Casimir inequalities for a spin-(½, 1, ½) Heisenberg strip with three sites, two triangles and one square per cell

Each cell n ∈ ℤ has spins aₙ, bₙ and cₙ of lengths ½, 1 and ½ (ħ = 1), and

H = Σₙ [aₙ·bₙ + aₙ·cₙ + cₙ·aₙ₊₂ + aₙ·bₙ₊₁ + bₙ·aₙ₊₁ + bₙ·bₙ₊₁].

Bound the ground-state energy per cell, e, in exact rationals by adding angular momenta.

Bounds and percentage ranges are rounded outwards (lower ends down, upper ends up), but a fraction's decimal after ≈ is rounded to the nearest. The gap and percentages come from the printed bounds.

Averaged over n, let x = ⟨aₙ·bₙ⟩, y = ⟨aₙ·cₙ + cₙ·aₙ₊₂⟩/2, z = ⟨aₙ·bₙ₊₁ + bₙ·aₙ₊₁⟩/2 and u = ⟨bₙ·bₙ₊₁⟩, so that e = x + 2y + 2z + u. A block here is two groups of spins, with one coupling inside each and one between them. The pairs in a group of total length A add up to [A(A + 1) − Σs(s + 1)]/2, and groups of lengths A ≥ B have a scalar product in [−B(A + 1), AB]. A block's lowest level, averaged over its images under the lattice's symmetries, is a linear inequality on the means, and a linear program combines these.

Single bonds give x ≥ −1, y ≥ −3/4, z ≥ −1 and u ≥ −2, so e ≥ −1 − 3/2 − 2 − 2 = −13/2 = −6.5.

Blocks of three spins:
- (b₁ + a₂ + b₂)² ≥ 3/4 (spin ½ or more) puts its three pairs' sum at or above (3/4 − 2×2 − 3/4)/2, so x + z + u ≥ −2 (the last optimum had −4).
- c₁·(a₁ + a₃) ≥ −½×(1 + 1), so y ≥ −1/2 (was −3/4).
- a₂·(b₁ + b₃) ≥ −½×(2 + 1), so z ≥ −3/4 (was −1).
Then e = (x + z + u) + 2y + z ≥ −2 − 1 − 3/4 = −15/4 = −3.75. An optimal point is x = 1/4, y = −1/2, z = −3/4, u = −3/2.

Blocks of four spins:
- With a₂ + b₂ of length ½ or 3/2, (b₁ + b₃)·(a₂ + b₂) + 2 a₂·b₂ is at least −3/2 − 2 = −7/2 or −9/2 + 1 = −7/2, so x + z + u ≥ −7/4 (was −2).
- a₃·(c₁ + b₂ + c₃) ≥ −½×(2 + 1), so 2y + z ≥ −3/2 (was −7/4).
Then e = (x + z + u) + (2y + z) ≥ −7/4 − 3/2 = −13/4 = −3.25. An optimal point is x = −1/2, y = −1/2, z = −1/2, u = −3/4. Such blocks of five or six gain nothing in x, y, z and u alone.

Bring in the uncoupled p = ⟨bₙ·cₙ + cₙ·bₙ₊₂⟩/2, q = ⟨cₙ·bₙ₊₁⟩, r = ⟨bₙ·cₙ₊₁ + cₙ·bₙ₊₃⟩/2 and t = ⟨cₙ·cₙ₊₂⟩, which must cancel in the end:
- With a₃ + b₃ of length ½ or 3/2, 3 (a₃ + b₃)·(c₁ + b₂ + c₃ + b₄) + 8 a₃·b₃ is at least −6 − 8 = −14 or −18 + 4 = −14, so 4x + 3y + 3z + 3u + 3p ≥ −7.
- With c₁ + b₂ + b₃ + c₃ of length 0, 1, 2 or 3, 4 a₃·(c₁ + b₂ + b₃ + c₃) + c₁·b₂ + c₁·b₃ + c₁·c₃ + b₂·b₃ + b₂·c₃ + b₃·c₃ is at least 0 − 11/4 = −11/4, −4 − 7/4 = −23/4, −6 + 1/4 = −23/4 or −8 + 13/4 = −19/4, so 4x + 8y + 4z + u + 2p + q + r + t ≥ −23/4.
- a₃·(c₁ + b₂ + c₃ + b₄) ≥ −½×(3 + 1), so y + z ≥ −1.
- With c₁ + b₂ + c₃ of length 0, 1 or 2, 4 a₃·(c₁ + b₂ + c₃) + c₁·b₂ + c₁·c₃ + b₂·c₃ is at least 0 − 7/4 = −7/4, −4 − 3/4 = −19/4 or −6 + 5/4 = −19/4, so 8y + 4z + q + r + t ≥ −19/4.
- With b₁ + b₂ of length 0, 1 or 2, −2 c₁·(b₁ + b₂) + b₁·b₂ is at least 0 − 2 = −2, −1 − 1 = −2 or −2 + 1 = −1, so u − 2p − 2q ≥ −2.
- With b₁ + b₂ of length 0, 1 or 2, −2 c₂·(b₁ + b₂) + b₁·b₂ is at least 0 − 2 = −2, −1 − 1 = −2 or −2 + 1 = −1, so u − 2p − 2r ≥ −2.
- c₁·c₃ ≤ ½×½, so t ≤ 1/4.
Then e = (1/12)(4x + 3y + 3z + 3u + 3p) + (1/48)(4x + 8y + 4z + u + 2p + q + r + t) + (7/12)(x + z + u) + (7/12)(y + z) + (1/8)(8y + 4z + q + r + t) + (7/96)(u − 2p − 2q) + (7/96)(u − 2p − 2r) − (7/48)t ≥ −7/12 − 23/192 − 49/48 − 7/12 − 19/32 − 7/48 − 7/48 − 7/192 = −155/48 ≈ −3.2292. An optimal point is x = 3/16, y = −23/48, z = −25/48, u = −17/12, p = −1/6, q = 11/24, r = 11/24, t = 1/4.

All two-group blocks of up to six among nine consecutive spins (ordered a₁, b₁, c₁, a₂, …), with 18 unknowns, give e ≥ −3 from 9 inequalities, a separate certificate that is not printed. The uncoupled p, q, r and t were picked with hindsight, by trying subsets of the means in this program's certificate.

From above, take products of blocks in which two groups at full length are coupled to their least total spin. The projection theorem gives the moments, and a bond between blocks has their product. Periods of 1, 2 and 3 cells were searched.
- Single spins, repeated every two cells: point a₁, b₁, c₂ up and c₁, a₂, b₂ down. Then x = 1/2, y = −1/4, z = −1/2 and u = −1, so e ≤ −2.
- Pairs: nothing lower was found.
- Up to four spins, repeated every two cells: couple c₁ + b₂ (spin 3/2) with a₁ to total spin 1, pointing up, so that ⟨a₁·c₁⟩ = −5/12, ⟨a₁·b₂⟩ = −5/6, ⟨cᶻ₁⟩ = 5/12, ⟨bᶻ₂⟩ = 5/6 and ⟨aᶻ₁⟩ = −1/4; couple b₁ + c₂ (spin 3/2) with a₂ to total spin 1, pointing down, so that ⟨b₁·a₂⟩ = −5/6, ⟨a₂·c₂⟩ = −5/12, ⟨bᶻ₁⟩ = −5/6, ⟨cᶻ₂⟩ = −5/12 and ⟨aᶻ₂⟩ = 1/4. Then x = 5/24, y = (−2×5/12 − 2×5/48)/4 = −25/96, z = (−2×5/6 − 2×5/24)/4 = −25/48 and u = −25/36, so e ≤ −295/144 ≈ −2.0486.

Numerically, locally translation-invariant density matrices on 9 spins certify e ≥ −2.851 (0.7 s for the best cluster tried), and a matrix-product state of bond dimension 32 certifies e ≤ −2.717 (3 s). The gap between the rational bounds −3 (from all two-group blocks) and −295/144 is 0.951, about 35% of |e| ≈ 2.717. By the numerical bounds, the rational lower bound's own error is 15 to 30% of that gap.

The matrix-product state has x = 0.36406, y = −0.37796, z = −0.54100, u = −1.24407, p = −0.35045, q = 0.41885, r = 0.37956 and t = 0.21007 (uncertified). Its excess over −155/48, which includes its own error, is the sum of each inequality's slack times its multiplier:

inequality | slack | multiplier | product
4x + 3y + 3z + 3u + 3p ≥ −7 | 0.91580 | 1/12 | 0.0763
4x + 8y + 4z + u + 2p + q + r + t ≥ −23/4 | 1.08207 | 1/48 | 0.0225
x + z + u ≥ −7/4 | 0.32899 | 7/12 | 0.1919
y + z ≥ −1 | 0.08104 | 7/12 | 0.0473
8y + 4z + q + r + t ≥ −19/4 | 0.57080 | 1/8 | 0.0714
u − 2p − 2q ≥ −2 | 0.61913 | 7/96 | 0.0451
u − 2p − 2r ≥ −2 | 0.69771 | 7/96 | 0.0509
t ≤ 1/4 | 0.03993 | 7/48 | 0.0058

These products, from the rounded means, add up to 0.5112.

With coupling J on the u bonds, e = x + 2y + 2z + Ju. Keep to coupled pairs. Other blocks then matter too:
- a₃·(c₁ + b₂ + b₃ + c₃) ≥ −½×(3 + 1), so x + 2y + z ≥ −2.
- a₃·(c₁ + b₂ + b₃ + c₃ + b₄) ≥ −½×(4 + 1), so x + 2y + 2z ≥ −5/2.
- b₂·(b₁ + b₃) ≥ −1×(2 + 1), so u ≥ −3/2.

J | optimal x, y, z, u | e ≥
0 to 1 | −1/2, −1/2, −1/2, −3/4 | −5/2 − (3/4)J
1 to 4 | 1/4, −1/2, −1/2, −3/2 | −7/4 − (3/2)J